Stability against breakup of a negative biexciton with hole mass 1 and electron mass 20

Five point charges move in continuous three-dimensional space, with H = Σ pᵢ²/2mᵢ + Σᵢ<ⱼ qᵢqⱼ/rᵢⱼ and ħ = 1. Particles 1 to 5 have charges −1, −1, −1, +1, +1 and masses 20, 20, 20, 1, 1. E is the bottom of the spectrum, at zero total momentum. No exclusion principle is imposed, as if identical particles were bosons or all had different internal states. Labels such as 14 name groups of particles. Is there a bound state, and by how much?

All bounds are rounded outwards (lower ones down, upper ones up), with T and the required −V rounded up. Percentages come from the printed numbers and, except the first trial function's, are rounded down.

By the HVZ theorem the continuum starts at the lowest breakup into two fragments. A trial energy proves binding only against lower bounds on those. A fragment with no attraction counts as 0, and a pair with attraction −g/r and ν = 1/mᵢ + 1/mⱼ has −g²/(2ν). Triples are bounded below by a verified local energy (Barta) or by their pairs, and quadruples by a splitting into triples or by H₂'s clamped-nuclei curve. Upper bounds come from Gaussians or from their own breakups. Rounded outwards:
14, 15, 24, 25, 34, 35: g = 1, ν = 1.05, energy [−0.47620, −0.47619]
124, 125, 134, 135, 234, 235: [−0.53769, −0.53602], at least 12% below its pair 14
145, 245, 345: [−0.50382, −0.50125], at least 5.2% below its pair 14
1234, 1235: [−0.87103, −0.53602]
1245, 1345, 2345: [−1.08930, −1.04610]

The breakups, up to symmetry, are:
fragments | their charges | energy
1245 + 3 | 0, −1 | [−1.08930, −1.04610]
124 + 35 | −1, 0 | [−1.01389, −1.01221]
1234 + 5 | −2, +1 | [−0.87103, −0.53602]
145 + 23 | +1, −2 | [−0.50382, −0.50125]
123 + 45 | −3, +2 | 0
The lowest is 1245 + 3.

A first trial function is exp(−Σ aᵢⱼrᵢⱼ²), with a₁₄ = a₁₅ = a₂₄ = a₂₅ = a₃₄ = a₃₅ = 0.070 and the rest zero. Its kinetic energy is (3/2)Σaν ≈ (3/2)(6 × 0.070 × 1.05) ≈ 0.662. Each ⟨1/r⟩ is √(8/(πΩ)), where Ω is the pair's resistance in a network of conductances aᵢⱼ: Ω₁₂ = Ω₁₃ = Ω₂₃ = 14.29, Ω₁₄ = Ω₁₅ = Ω₂₄ = Ω₂₅ = Ω₃₄ = Ω₃₅ = 9.524, Ω₄₅ = 9.524. The potential energy is 3 × 0.4221 − 6 × 0.5171 + 0.5171 ≈ −1.319. The total, about −0.657, is 40% short of −1.08930.

Sums of such Gaussians, symmetrized and with every aᵢⱼ locally optimized as a random search adds terms, under a growing cap on their widths, give in ball arithmetic the upper bounds U. Margins are relative, and rounded down.
Gaussians | U | margin below −1.08930 | below −1.04610 (no proof) | seconds
1 | −0.956 | −12.3% | −8.62% | 0.04
4 | −1.097 | 0.706% | 4.86% | 0.2
12 | −1.141 | 4.74% | 9.07% | 1.2
35 | −1.15161 | 5.72% | 10.0% | 4.0
100 | −1.15318 | 5.86% | 10.2% | 14
300 | −1.15337 | 5.88% | 10.2% | 80

U first passes −1.08930 with four Gaussians. The system is bound, by at least 0.0640. A separate splitting of H into triples gives E ≥ −1.9956, so the binding energy is at most 0.950.

In the last trial state (⟨1/r⟩ is rounded so as to raise the energy, and ⟨r⟩ is uncertified):
pairs | qᵢqⱼ | ⟨1/r⟩ | ⟨r⟩ | ⟨r⟩ of the pair alone
12, 13, 23 | +1 | 0.46696 | 2.41 | –
14, 15, 24, 25, 34, 35 | −1 | 0.70210 | 2.07 | 1.58
45 | +1 | 0.50503 | 2.51 | –
Its potential energy is thus V ≤ −2.3066, and its kinetic energy is found to be T ≤ 0.63469/m₁ + 0.63469/m₂ + 0.63469/m₃ + 0.52909/m₄ + 0.52909/m₅. For other masses the same state, best dilated, gives E ≤ −V²/(4T). That proves binding if it's below each breakup whose fragments don't have opposite charges, since a 1/r tail binds any that do. For a fragment of three or more, lighter particles keep the lower bound, and ones f times as heavy at worst multiply it by f. For example:
change | T | E ≤ | those breakups ≥ | verdict
m₁ × 0.8 | 1.1614 | −1.1452 | −1.0893 (1 + 2345) | bound
m₁ × 1.25 | 1.1471 | −1.1595 | −1.3617 (1245 + 3) | undecided
m₄ × 0.8 | 1.2857 | −1.0345 | −1.0893 (1 + 2345) | undecided
m₄ × 1.25 | 1.0476 | −1.2696 | −1.3617 (1 + 2345) | undecided
m₁, m₂ and m₃ × 0.8 | 1.1772 | −1.1298 | −1.0893 (1 + 2345) | bound
m₁, m₂ and m₃ × 1.25 | 1.1344 | −1.1725 | −1.3617 (1 + 2345) | undecided
m₄ and m₅ × 0.8 | 1.4180 | −0.9380 | −1.0893 (1 + 2345) | undecided
m₄ and m₅ × 1.25 | 0.94175 | −1.4123 | −1.3617 (1 + 2345) | bound
At the original masses it's enough that −V ≥ 2.2418 > √(4 × 1.1534 × 1.08930). The repulsions add up to at most 1.906 and can only raise thresholds, so they could all be 3.3% stronger.